Certified bond orders and charges of a C₁₀H₁₀ hydrocarbon with one triangle in the Pariser–Parr–Pople model

The molecule is C₁₀H₁₀, with the SMILES C=CC(=C)C=C1C(=C)C1=C. Its 10 carbons, numbered in that order, have one π orbital each, and the 10 bonds are 1–2–3–4, 5–6–7–8, 9–10, 3–5, 6–9 and 7–9. The Hamiltonian is H = −Σ tᵢⱼhᵢⱼ + U Σ nᵢ↑nᵢ↓ + Σ Vᵢⱼ(nᵢ − 1)(nⱼ − 1), where hᵢⱼ = Σσ (c†ᵢσ cⱼσ + h.c.) hops along a bond. The hopping tᵢⱼ is 2.2 eV on 2–3, 3–5, 6–7, 6–9 and 7–9, and 2.6 eV on the other bonds, with U = 11.26 eV. The geometry is idealized as flat, with bonds of 1.4 Å, regular rings, radial bonds from the rings and 120° angles in the chains; 1–2–3–5, 2–3–5–6 and 3–5–6–9 are trans. The last sum has each pair of atoms once. At r Å apart, Vᵢⱼ is Ohno's form U/√(1 + (Ur/14.4)²) rounded to 0.01 eV, which at the shortest distances gives 7.59 eV at 1.40 Å, 5.25 eV at 2.425 Å and 4.81 eV at 2.705 Å.

Consider the lowest state of this finite lattice model with 10 π electrons and total spin S = Sᶻ = 0, or the equal mixture if there are several. We bound its expectation values of 12 local operators X, such as h₁₂, n₁₀, n₄↑n₄↓ and S₁·S₂. A bond's order is ⟨hᵢⱼ⟩/2.

Bounds are rounded outwards (lower ones down, upper ones up, after a tiny safety margin that can shift even round values). Ratios and percentages come from the printed numbers.

The Hückel levels are −5.715, −4.321, −2.218, −1.723, −1.183, 0.973, 1.972, 3.521, 3.923 and 4.770 eV, so 10 free electrons close a shell below a gap of 2.156 eV. Atom by atom, the frontier orbitals are (0.27, 0.12, −0.26, −0.56, 0.40, 0.40, −0.13, −0.29, −0.13, −0.29) at −1.183 eV and (0.17, −0.06, −0.17, 0.46, −0.40, 0.29, 0.17, −0.46, 0.17, −0.46) at 0.973 eV. A Lanczos vector of spin 0 over 63,504 determinants shows that the lowest singlet has ⟨H⟩ ≤ −21.8062 eV, against −20.1848 eV for the best determinant found, a correlation energy of 1.6214 eV. So that singlet's ⟨X⟩ lies between the least and greatest values over all moments that obey its ceiling on ⟨H⟩, make ⟨A†B⟩ a positive semidefinite matrix, and have ⟨A†Z⟩ = 0 for Z = Σnᵢ − 10 and the total Sᶻ and S⁺. They are also invariant under spin rotations. A and B run over 1, cᵢσ, nᵢ, nᵢ↑nᵢ↓, cᵢ↑cᵢ↓ and the spins Sᵢ and the families below, together with adjoints, spin-rotated images and i ↔ j.

level | added | moments | ⟨H⟩ ≥ | room under the ceiling | room/correlation energy | seconds for all X
1 | nᵢ↓cᵢ↑ on the 10 atoms | 470 | −25.0346 | 3.2284 | 199% | 7.2
2 | c†ᵢσ cⱼσ′ and cᵢσ cⱼσ′ on the 10 bonds | 1009 | −22.4537 | 0.6475 | 40% | 44
3 | Sᶻᵢcⱼ↑ + S⁻ᵢcⱼ↓ on the 10 bonds | 1450 | −22.2859 | 0.4797 | 30% | 85
4 | stationarity conditions, ⟨[H, A†B]⟩ = 0, true of any eigenstate, for A and B of the form cᵢ↑ or nᵢ↓cᵢ↑ | 1620 | −22.2856 | 0.4794 | 30% | 120

Each end of each interval on ⟨X⟩ has its own verified certificate.

X | free electrons | level 1 | level 2 | level 3 | level 4 | trial state
h₁₂ | 1.862 | [0.06, 2.01] | [1.17, 1.99] | [1.298, 1.978] | [1.298, 1.978] | 1.793
h₂₃ | 0.718 | [−0.74, 1.84] | [0.06, 1.30] | [0.123, 1.181] | [0.123, 1.181] | 0.603
h₃₄ | 1.678 | [−0.15, 2.01] | [0.95, 1.92] | [1.081, 1.900] | [1.081, 1.900] | 1.674
h₃₅ | 0.803 | [−0.73, 1.90] | [0.18, 1.43] | [0.222, 1.307] | [0.223, 1.306] | 0.663
h₇₉ | 0.684 | [−0.74, 1.80] | [0.04, 1.25] | [0.112, 1.125] | [0.153, 1.096] | 0.566
h₁₂ − h₇₉ | 1.178 | [−0.97, 2.61] | [0.29, 1.80] | [0.478, 1.729] | [0.498, 1.691] | 1.227
n₆ | 0.948 | [0.20, 1.76] | [0.59, 1.34] | [0.659, 1.290] | [0.811, 1.127] | 0.982
n₁₀ | 1.054 | [0.22, 1.84] | [0.65, 1.41] | [0.710, 1.341] | [0.895, 1.147] | 1.018
n₃↑n₃↓ | 0.248 | [−0.01, 0.78] | [0.03, 0.44] | [0.052, 0.403] | [0.094, 0.320] | 0.195
n₄↑n₄↓ | 0.255 | [−0.01, 0.86] | [0.00, 0.44] | [0.018, 0.397] | [0.045, 0.314] | 0.167
S₁·S₂ | −0.325 | [−0.75, 0.75] | [−0.62, −0.22] | [−0.595, −0.261] | [−0.595, −0.261] | −0.450
S₇·S₉ | −0.044 | [−0.68, 0.68] | [−0.30, 0.17] | [−0.242, 0.087] | [−0.240, 0.085] | −0.047

Level 2 proves that bond 1–2 has a higher order than 7–9. No level proves that the interaction lowers ⟨n₄↑n₄↓⟩, that the interaction lowers ⟨S₁·S₂⟩, that atom 10 has a negative π charge or that atom 6 has a positive π charge, as in the trial state. Subtracting level 4's intervals of h₁₂ and h₇₉ would give [0.202, 1.825], 1.36 times as wide as bounding the difference itself. Stationarity narrows the intervals by 0% for S₁·S₂ up to 60% for n₁₀.

A worse trial state raises the ceiling. At level 3 the interval for h₇₉ then grows like this:

ceiling raised by | room | interval | width/√room
0 | 0.4797 | [0.112, 1.125] | 1.5
0.5 | 0.9797 | [−0.115, 1.329] | 1.5
1 | 1.4797 | [−0.289, 1.476] | 1.5
7 | 7.4797 | [−1.415, 2.001] | 1.2

From the first row to the third, the width goes as the room to the power 0.49, near the ½ expected if the least energy at fixed ⟨X⟩ is quadratic in ⟨X⟩.